The lowest energy per electron in the attractive Hubbard model on the anisotropic triangular lattice

Spin-½ electrons move on an infinite two-dimensional lattice. The bond vectors, in the lattice basis, are of two types:
  α (sides): (1,0), (0,1), with t = 1
  β (one diagonal): (1,1), with t = 0.8
Each site has six bonds.

  H = −Σ_bonds t T_ij + Σ_sites U d_i,

with T_ij = Σ_σ (c†_iσ c_jσ + h.c.), n_i = n_i↑ + n_i↓ and d_i = n_i↑ n_i↓. Here U = −4. What is the least x = x_c for which H + xN ≥ 0 at every electron number N? Then −x_c is the infimum of the energy per electron.

Bounds are rounded outwards (lower ones down, upper ones up), and Lanczos's values of Δ up. Percentages come from the printed bounds.

A lower bound on x_c. A pair of energy Δ shows that x_c ≥ −Δ/2. The one-electron band is ε = −2 cos k₁ − 2 cos k₂ − 1.6 cos(k₁ + k₂). Apply c†_i↑ c†_i↓, summed over the cells R with phase exp(ik·R) at k = (0, 0), to the empty lattice. Lanczos's recursion from this state has the diagonal elements −4, −40/11, ≈−2.8200, ≈−2.6490, ≈−2.7833 and squared couplings 21.12, 54644/3025, ≈18.805, ≈18.377. Numbers marked ≈ are rounded from exact fractions, which the later steps use. Two vectors give Δ = −42/11 − √(4/121 + 21.12) ≤ −8.4174, and further ones −9.8329, −10.4171 and −10.7058.
A larger basis has every configuration, up to translation, that H reaches in a few steps from a pair within one site. With 127 of them, the lowest Δ is about −10.997 at k = (0, 0), −9.017 at (0, π/2), −5.657 at (0, π), −7.297 at (2π/3, −2π/3), −4.897 at (2π/3, 2π/3), −5.719 at (π, π/2) and −5.123 at (π, π). At k = (0, 0) the proved bounds are:
steps | configurations | x_c is at least
1 | 7 | 4.2223
2 | 19 | 4.9626
3 | 37 | 5.2483
4 | 61 | 5.3827
6 | 127 | 5.4983
9 | 271 | 5.5571
12 | 469 | 5.5786
One electron at k = (0, 0) has energy at most −5.6000, so x_c ≥ 5.6, which is better.

An upper bound. Spread the terms of one cell of H + xN over equivalent places in a cluster operator h, or in several (I, II, …). The whole is then a positive sum of symmetric copies of these, so if the empty state is lowest in each, it is an exact ground state. The table has the least x for which this was proved, with each type of term's total shared equally and with the shares optimized. In equal sharing, each of several clusters counts once for every symmetric copy that it has per cell. Sites are named by position, so 10 is the site at (1,0).
row | sites | bonds | equal weights | optimized | excess over 5.6 | seconds
(a) | 00 01; 00 11 | 1α; 1β | 7.083 | 6.689 | 19% | <0.1
(b) | 00 01 11 | 2α 1β | 6.393 | 6.380 | 14% | <0.1
(c) | 00 01 10 11 | 4α 1β | 6.592 | 6.215 | 11% | <0.1
(d) | 00 01 02 11 12 | 5α 2β | 6.436 | 6.109 | 9.1% | 0.2
(e) | 00 01 02 10 11 12 | 7α 2β | 6.541 | 6.040 | 7.9% | 0.4
(f) | 00 01 10 11 12 21 | 6α 3β | 6.582 | 6.036 | 7.8% | 0.4
(g) | 00 01 10 11 12 21 22 | 8α 4β | 6.416 | 5.981 | 6.8% | 0.9

Row (a), with sites numbered from 1 as listed, has bonds α 12 in I and β 12 in II. At x = 6.7, take
  h on I = −2 T_12 − 2.857(d_1 + d_2)/2 + 4.785(n_1 + n_2)/2.
  h on II = −0.8 T_12 − 1.143(d_1 + d_2)/2 + 1.915(n_1 + n_2)/2.
With 1, 2, … electrons the lowest levels are all positive: about 0.39, 0.007, 3.75, 6.71 on I; 0.16, 0.004, 1.50, 2.69 on II. So x_c ≤ 6.7. The table's 6.689 has a separate certificate, not shown, with less rounded coefficients.

Row (b) has bonds α 12 23, β 13. At x = 6.38, take
  h = −2(T_12 + T_23)/2 − 0.8 T_13 − 2.46(d_1 + d_3)/2 − 1.54 d_2 + 4.046(n_1 + n_3)/2 + 2.334 n_2.
The levels are all positive: about 0.26, 0.00003, 2.40, 4.15, 6.90, 8.76. So x_c ≤ 6.38.

Row (d) has bonds α 12 23 24 35 45, β 14 25. At x = 6.11, take
  h = −0.784 T_12 − 0.607 T_23 − 0.783 T_24 + 0.176 T_35 − 0.002 T_45 − 0.181 T_14 − 0.619 T_25 − 0.643 d_1 − 2.502 d_2 − 0.1 d_3 − 0.644 d_4 − 0.111 d_5 + 1.029 n_1 + 3.301 n_2 + 0.366 n_3 + 1.031 n_4 + 0.383 n_5.
The levels are all positive: about 0.08, 0.0007, 0.18, 0.30, 0.88, 1.34, 2.32, 2.93, 6.24, 8.22. So x_c ≤ 6.11. The table's 6.109 has a separate certificate.

Row (e) has bonds α 12 14 23 25 36 45 56, β 15 26. At x = 6.04, take
  h = −0.692(T_12 + T_56)/2 − 0.047(T_14 + T_36)/2 − 0.642(T_23 + T_45)/2 − 0.619 T_25 − 0.8(T_15 + T_26)/2 − 1.007(d_1 + d_6)/2 − 2.764(d_2 + d_5)/2 − 0.229(d_3 + d_4)/2 + 1.615(n_1 + n_6)/2 + 3.814(n_2 + n_5)/2 + 0.611(n_3 + n_4)/2.
The levels are all positive: about 0.06, <0.00001, 0.23, 0.41, 0.78, 1.08, 1.74, 2.13, 3.66, 4.78, 6.84, 8.08. So x_c ≤ 6.04.

Row (g) is best, and equal weights reach only 6.393. Result: 5.6 ≤ x_c ≤ 5.981. So no larger complex can lie more than 0.381 per electron below the best of the trial states. The upper bound comes from row (g), by a separate certificate that is not shown.